Quantum Max Cut on a 4-regular graph with 11 vertices and 22 edges

On 11 qubits, hᵢⱼ = (1 − SWAPᵢⱼ)/2 projects on a singlet. Bound the top eigenvalue λ of Σ hᵢⱼ over the 22 edges 1–2, 1–3, 1–6, 1–10, 2–3, 2–4, 2–7, 3–4, 3–8, 4–5, 4–11, 5–6, 5–10, 5–11, 6–7, 6–8, 7–8, 7–9, 8–9, 9–10, 9–11, 10–11.

Bounds are rounded outwards (lower ones down, upper ones up). Percentages come from the printed bounds, and the share of λ that the matching achieves is rounded down.

Any state's score bounds λ from below. A maximum cut, {1,4,7,8,10,11} | {2,3,5,6,9}, misses 1–10, 2–3, 4–11, 5–6, 7–8, 10–11, and scores 16/2 as a product state. Singlets on the matching 1–10, 3–8, 4–11, 5–6, 7–9 leave 1/4 on the other edges, and score 5 + 17/4 = 9.25.

From above, a star of d edges has Σh ≤ (d+1)/2, so the positive parts of 2⟨h⟩ − 1 form a fractional matching. Its dual, yᵢ + yⱼ ≥ 1 with y = 1/2 on every vertex, gives λ ≤ (22 + 5.5)/2 = 13.75.

Squares of Hermitian operators are nonnegative, and expand by h² = h and {hᵢⱼ, hᵢₖ} = (hᵢⱼ + hᵢₖ − hⱼₖ)/2. Images are under the 4 symmetries generated by (2 3)(7 8) and (1 6)(2 7)(3 8)(4 9)(5 10).
  (8 − 3(h₁,₂ + h₁,₃ + h₁,₆) − 4h₁,₁₀)² = 64 − 24(h₁,₂ + h₁,₃ + h₁,₆) − 30h₁,₁₀ − 4.5(h₂,₃ + h₂,₆ + h₃,₆) − 6(h₂,₁₀ + h₃,₁₀ + h₆,₁₀), weight 5, 2 images
  (10 − 4(h₁,₂ + h₂,₃) − 5(h₂,₄ + h₂,₇))² = 100 − 36(h₁,₂ + h₂,₃) − 42.5(h₂,₄ + h₂,₇) − 8h₁,₃ − 10(h₁,₄ + h₁,₇ + h₃,₄ + h₃,₇) − 12.5h₄,₇, weight 3, 4 images
  (7 − 3(h₂,₄ + h₃,₄) − 2h₄,₅ − 4h₄,₁₁)² = 49 − 19.5(h₂,₄ + h₃,₄) − 14h₄,₅ − 24h₄,₁₁ − 4.5h₂,₃ − 3(h₂,₅ + h₃,₅) − 6(h₂,₁₁ + h₃,₁₁) − 4h₅,₁₁, weight 5, 2 images
  (7 − 3(h₁,₁₀ + h₁₀,₁₁) − 4h₅,₁₀ − 2h₉,₁₀)² = 49 − 19.5(h₁,₁₀ + h₁₀,₁₁) − 24h₅,₁₀ − 14h₉,₁₀ − 6(h₁,₅ + h₅,₁₁) − 3(h₁,₉ + h₉,₁₁) − 4.5h₁,₁₁ − 4h₅,₉, weight 5, 2 images
  (3 − 2(h₄,₅ + h₄,₁₁ + h₅,₁₁))² = 9 − 6(h₄,₅ + h₄,₁₁ + h₅,₁₁), weight 19, 2 images
The weighted sum is ≥ 0, with constant 2×5×64 + 4×3×100 + 2×5×49 + 2×5×49 + 2×19×9 = 3162. Dropping non-edges, each coefficient of −h should reach 255:
  1–2, 1–3, 6–7, 6–8: 5×24 + 3×36 + 3×8 = 252, short by 3 each
  1–6: 2×5×24 = 240, short by 15
  1–10, 5–6: 5×30 + 5×19.5 = 247.5, short by 7.5 each
  2–3, 7–8: 2×5×4.5 + 2×3×36 = 261
  2–4, 3–4, 7–9, 8–9: 3×42.5 + 3×10 + 5×19.5 = 255
  2–7, 3–8: 2×3×42.5 = 255
  4–5, 9–10: 2×5×14 + 19×6 = 254, short by 1 each
  4–11, 9–11: 5×24 + 5×3 + 19×6 = 249, short by 6 each
  5–10: 2×5×24 = 240, short by 15
  5–11, 10–11: 5×4 + 5×6 + 5×19.5 + 19×6 = 261.5
Since h ≤ 1, λ ≤ (3162 + 71)/255 < 12.6785.

Diagonalization certifies 10.98151 ≤ λ ≤ 10.98152. Measured from the lower end, the stars are 25% off and these squares 15%. At level k of a hierarchy, a semidefinite program finds the best sum of squares of degree-k polynomials in Paulis or swaps:
  Pauli level 1 (22 moments): λ ≤ 14.2917, 30% off
  swap level 1 (322 moments): λ ≤ 11.6104, 5.7% off
  Pauli level 2 (322 moments, 0.2 s): λ ≤ 11.3255, 3.1% off
  swap level 1 plus products of two edges (1793 moments, 4 s): λ ≤ 10.98223, 0.0066% off

Uncertified ⟨h⟩ at swap level 1 (in brackets, the top eigenstate), for one edge of each symmetry class: 0.50 (0.44) on 1–2, 0.65 (0.73) on 1–6, 0.60 (0.56) on 1–10, 0.35 (0.42) on 2–3, 0.51 (0.34) on 2–4, 0.73 (0.83) on 2–7, 0.45 (0.42) on 4–5, 0.63 (0.65) on 4–11, 0.68 (0.72) on 5–10, 0.35 (0.32) on 5–11. The relaxation puts 17.869 on the 55 pairs within {1…11}, where a total spin ≥ 1/2 allows (11 − 1)(11 + 3)/8 = 17.5. That constraint alone gives 11.3853, closing 36% of the gap.

Total spin 11/2 scores 0. For each lower total spin S, the top eigenvalue, and its bound from swap level 1 with ⟨hS²⟩ = S(S+1)⟨h⟩ imposed:
  S = 9/2, irrep [10,1], dimension 11 − 1 = 10: x/2 ≈ 3.245, where x³ − 12x² + 43x − 47 = 0; bound 3.419
  S = 7/2, irrep [9,2], dimension 55 − 11 = 44: 5.971; bound 6.462
  S = 5/2, irrep [8,3], dimension 165 − 55 = 110: 8.298; bound 8.798
  S = 3/2, irrep [7,4], dimension 330 − 165 = 165: 9.849; bound 10.421
  S = 1/2, irrep [6,5], dimension 462 − 330 = 132: 10.982; bound 11.386
Only S = 1/2 has a bound reaching λ.

By the printed squares alone, the matching achieves 9.25/12.6785 ≥ 72.9% of λ.